The vertical singlet–triplet gap of NO⁺, by partitioning

NO⁺ has a bond of 1.06 Å, with z pointing from N to O. Ĥ is the Coulomb Hamiltonian of 10 electrons (4 more are frozen) in 8 orbitals: 3σ² 4σ² 1π⁴ 5σ² of Hartree–Fock (RHF) in cc-pVTZ, and the 3 virtual combinations closest to the STO-3G space. Its rounded integrals define a finite-basis problem, not the continuum one. Energies are in mEh, with totals counted from E(RHF) = −128.966 Eh. The Fock levels are 3σ −2157 (58% on O), 4σ −1349 (74% on O), 1π −1152 (63% on O), 5σ −1140 (77% on N), 2π −232 (63% on N) and 6σ 595 (56% on N). Percentages are uncertified weights of orbitals on atoms and, below, of vectors in excitations i → a of the RHF determinant (only the largest are listed). The active orbitals are then relaxed to minimize the mean energy of the two states below (CASSCF), and keep their names.

Bound G = E(triplet) − E(singlet) between the lowest states of each spin in these orbitals (labels in C₂v), from growing sets of perturbatively selected configurations. Bounds are rounded outwards. Widths are taken from the printed bounds; other table entries, intermediate steps and diagnostics use unrounded values.

As an exception, the bounds on G come from the printed bounds on the two energies. The Ritz bound U is rounded up.

Each set starts from the heaviest configuration in its spin's lowest state, as found by an untimed diagonalization. The kept configurations give a Ritz bound U, with residual r. Replacing Ĥ's block among the others by anything smaller gives a lower bound, as a small Schur complement. Two choices are a flat floor q, and a scaled diagonal U + κ(D − U), with D each configuration's mean energy. The best q and κ are found from that whole block, and proved by Cholesky factorizations. For small r, the scaled bound is usually about U − e₂/κ, where e₂ = Σr²/(D − U) is the second-order correction.

The singlet (328 ¹A₁ states) starts from RHF's occupations. Its largest second-order terms are 150 (1π² → 2π²), 41.5 (1π 5σ → 2π 6σ) and 32.5 (3σ 1π → 2π 6σ). With a residual norm of 656.02 and q = 299, the flat bound is 152.08 − √(146.92² + 656.02²) ≈ −520.2.
kept | ms | U | ‖r‖ | q | flat bound | e₂ | κ | scaled bound | state that limits κ
1 | 14 | 5.2 | 656 | 299 | −520.2 | 269 | 0.37 | −405.2 | 88% 1π → 2π
4 | 13 | −72.4 | 485 | 302 | −420.7 | 108 | 0.43 | −282.7 | 87% 1π → 2π
12 | 12 | −116.4 | 378 | 319 | −358.8 | 54.7 | 0.47 | −227.3 | 87% 1π → 2π
33 | 12 | −151.0 | 218 | 801 | −207.4 | 14.6 | 0.67 | −174.0 | 18% 4σ² 1π² → 2π⁴
74 | 15 | −161.9 | 121 | 1690 | −170.7 | 3.70 | 0.72 | −167.5 | 38% 4σ² 1π² → 2π⁴
152 | 25 | −164.83 | 55.4 | 1925 | −166.41 | 0.662 | 0.80 | −165.70 | 10% 3σ 4σ² 1π → 2π³ 6σ
With 74 kept, the scaled bound is 2.0 under the uncertified −165.481, and the flat one 5.2.

The triplet (384 ³B₁ states) starts from 5σ → 2π. Its largest second-order terms are 84.0 (1π² 5σ → 2π³), 52.1 (4σ 1π → 2π²) and 26.2 (3σ 1π 5σ → 2π² 6σ). With a residual norm of 578.44 and q = 343, the flat bound is 317.61 − √(25.39² + 578.44²) ≈ −261.4.
kept | ms | U | ‖r‖ | q | flat bound | e₂ | κ | scaled bound | state that limits κ
1 | 18 | 292.3 | 578 | 343 | −261.4 | 239 | 0.14 | −179.0 | 84% 4σ → 2π
4 | 17 | 260.8 | 512 | 347 | −241.9 | 164 | 0.21 | −116.4 | 82% 4σ → 2π
21 | 17 | 185.0 | 346 | 378 | −156.8 | 48.9 | 0.38 | 67.0 | 82% 4σ → 2π
41 | 18 | 165.1 | 281 | 633 | −68.5 | 26.9 | 0.59 | 108.1 | 69% 1π 5σ → 2π²
86 | 22 | 146.3 | 158 | 701 | 85.9 | 7.04 | 0.68 | 135.0 | 45% 1π 5σ → 2π²
178 | 38 | 141.0 | 82.8 | 706 | 121.0 | 1.74 | 0.71 | 138.2 | 57% 1π 5σ → 2π²
With 86 kept, the scaled bound is 4.2 under the uncertified 139.204, and the flat one 53. Ignoring the signs outside the kept 86, as Gershgorin's discs do, would cut κ from 0.68 to 0.07.

Factorizations show that no other symmetry of either spin in this space falls below its bound. Row by row, with the better lower bound, G lies in [−184.2, 697.5], [−44.0, 543.5], [183.4, 412.3], [259.1, 339.1], [296.9, 313.8] and [303.03, 306.70]. The last is [8.245, 8.346] eV, with a width of 1.2% of the uncertified |G| = 304.7 mEh. In this space the singlet is lower, as row 3 is the first to show.

Varying N–O, with new orbitals and about 45% kept:
N–O | singlet | energy | triplet | energy | G
0.90 Å | ¹A₁, 95% RHF's occupations | [−34.20, −33.85] | ³B₁, 94% 5σ → 2π | [361.61, 362.53] | [395.46, 396.73]
1.06 Å | ¹A₁, 92% RHF's occupations | [−165.70, −164.83] | ³B₁, 90% 5σ → 2π | [138.2, 141.0] | [303.03, 306.70]
1.20 Å | ¹A₁, 88% RHF's occupations | [−135.5, −133.6] | ³A₁, 92% 1π → 2π | [85.2, 87.0] | [218.8, 222.5]
1.40 Å | ¹A₁, 78% RHF's occupations | [−34.7, −31.8] | ³A₁, 85% 1π → 2π | [80.3, 83.5] | [112.1, 118.2]
1.70 Å | ¹A₁, 22% RHF's occupations | [65.2, 93.2] | ³A₁, 34% 1π → 2π | [117.7, 126.9] | [24.5, 61.7]

So G falls at each step from 0.90 Å to 1.70 Å.